Gap of a frustration-free condensate with 4 modes

N bosons with annihilators a, b, c, d have the Hamiltonian H/N, where H = B₁†B₁ + B₂†B₂ + B₃†B₃ and
B₁ = ac − 2ad
B₂ = bc − 2bd
B₃ = c² − 4d²
Bound the least nonzero level Δ as N → ∞.

All bounds are rounded outwards (lower ones down, upper ones up). The percentage width comes from the printed bounds.

H is a sum of positive terms hᵢⱼ, one for each pair of particles. On monomials in the creation operators it acts by differentiation, and is an integer matrix. It conserves n(b) and n(c) + n(d). Two particles: H = [[1,−2], [−2,4]] on ac,ad; H = [[1,−2], [−2,4]] on bc,bd; H = [[2,−8], [−8,32]] on c²,d²; and H = 0 on any other pair. So a pair term has norm 34.

Upper bounds. A condensate φ on which every B vanishes has zero energy. Move one boson to an eigenvector of the weighted sum of ∇B∇Bᵀ/|φ|². That state is an eigenstate of H/N up to an error of order 1/√N, so each nonzero eigenvalue x is at least Δ. A search for condensates with low x gave these examples. By amplitudes a:b:c:d,
1:0:0:0 has [[0,0,0,0], [0,0,0,0], [0,0,1,−2], [0,0,−2,4]], x³(x − 5) = 0, so Δ ≤ 5.
0:1:0:0 has [[0,0,0,0], [0,0,0,0], [0,0,1,−2], [0,0,−2,4]], x³(x − 5) = 0, so Δ ≤ 5.
1:1:0:0 has [[0,0,0,0], [0,0,0,0], [0,0,1,−2], [0,0,−2,4]], x³(x − 5) = 0, so Δ ≤ 5.
0:0:2:−1 has [[16,0,0,0], [0,16,0,0], [0,0,16,32], [0,0,32,64]]/5, x(5x − 16)²(x − 16) = 0, so Δ ≤ 16/5.
0:6:2:1 has [[0,0,0,0], [0,0,0,0], [0,0,52,−104], [0,0,−104,208]]/41, x³(41x − 260) = 0, so Δ ≤ 260/41.
6:36:2:1 has [[0,0,0,0], [0,0,0,0], [0,0,1348,−2696], [0,0,−2696,5392]]/1337, x³(1337x − 6740) = 0, so Δ ≤ 5.042.

Lower bounds. H² sums products of pair terms that coincide (≥ 0), share one particle (T) or are disjoint (R ≥ 0). If T + tR ≥ κH for n particles and some fixed t, averaging over the n-subsets of N particles gives T + tR(n − 3)/(N − 3) ≥ κH(N − 2)/(n − 2). For large N the left side is at most H², so Δ ≥ κ/(n − 2). For n = 3, κ is the least generalized eigenvalue away from the zero mode. On the classes of connected states on which H acts, leaving out repeated spectra:
a²c,a²d: H = [[2,−4], [−4,8]], T = [[10,−20], [−20,40]], κ = 5
ac²,acd,ad²: H = [[4,−2,−8], [−4,5,−4], [−8,−2,40]], T = [[10,8,−72], [16,16,−128], [−72,−64,544]], 6κ² − 89κ + 16 = 0, κ = (89 − √7537)/12
c³,cd²: H = [[6,−8], [−24,32]], T = [[24,−32], [−96,128]], κ = 4
c²d,d³: H = [[2,−24], [−8,96]], T = [[128,−1536], [−512,6144]], κ = 64
So Δ ≥ 0.182.
For n = 4, t = 1, κ is the least generalized eigenvalue away from the zero mode. On the classes of connected states on which H acts, leaving out repeated spectra:
a³c,a³d: H = [[3,−6], [−6,12]], T + R = [[30,−60], [−60,120]], κ = 10
a²c²,a²cd,a²d²: H = [[6,−4,−8], [−8,10,−8], [−8,−4,48]], T + R = [[44,−12,−128], [−24,114,−360], [−128,−180,1232]], 7κ² − 233κ + 1182 = 0, κ = 6.244
ac³,ac²d,acd²,ad³: H = [[9,−2,−8,0], [−6,8,−4,−24], [−24,−4,41,−6], [0,−8,−2,108]], T + R = [[66,8,−120,96], [24,186,−80,−1944], [−360,−80,768,−768], [96,−648,−256,8544]], 66κ³ − 6631κ² + 113678κ − 213952 = 0, κ = 2.145
c⁴,c²d²,d⁴: H = [[12,−8,0], [−48,34,−48], [0,−8,192]], T + R = [[120,−96,384], [−576,768,−9216], [384,−1536,30720]], κ² − 170κ + 1536 = 0, κ = 85 − √5689
c³d,cd³: H = [[6,−24], [−24,96]], T + R = [[408,−1632], [−1632,6528]], κ = 68
So Δ ≥ 1.07.

Lower bounds on Δ as n grows. Knabe's version uses only the n-particle gap ε and the pair term's norm, and the other columns are κ/(n − 2):
n | largest matrix | gap ε of H ≥ | Knabe (ε − 34)/(n − 2) | t = 0 | t = 1 | t = 100 | seconds
3 | 3 | 7.172 | none | 0.182 | 0.182 | 0.182 | 0.05
4 | 4 | 9.726 | none | 0.814 | 1.07 | 2.43 | 0.07
5 | 5 | 12.56 | none | 1.23 | 1.70 | 2.99 | 0.1
7 | 7 | 18.72 | none | 1.75 | 2.43 | 3.169 | 0.2
10 | 10 | 28.33 | none | 2.03 | 2.82 | 3.1902 | 0.4
15 | 15 | 44.37 | 0.797 | 2.24 | 3.00 | 3.1946 | 0.8
25 | 25 | 76.4 | 1.84 | 2.43 | 3.09 | 3.1970 | 2

So 3.1970 ≤ Δ ≤ 16/5, a width of 0.094% of the upper bound. A worst state (uncertified) at n = 25, t = 100 has mean composition 4:≈0:77:19%, against 0:0:80:20% for the best condensate above.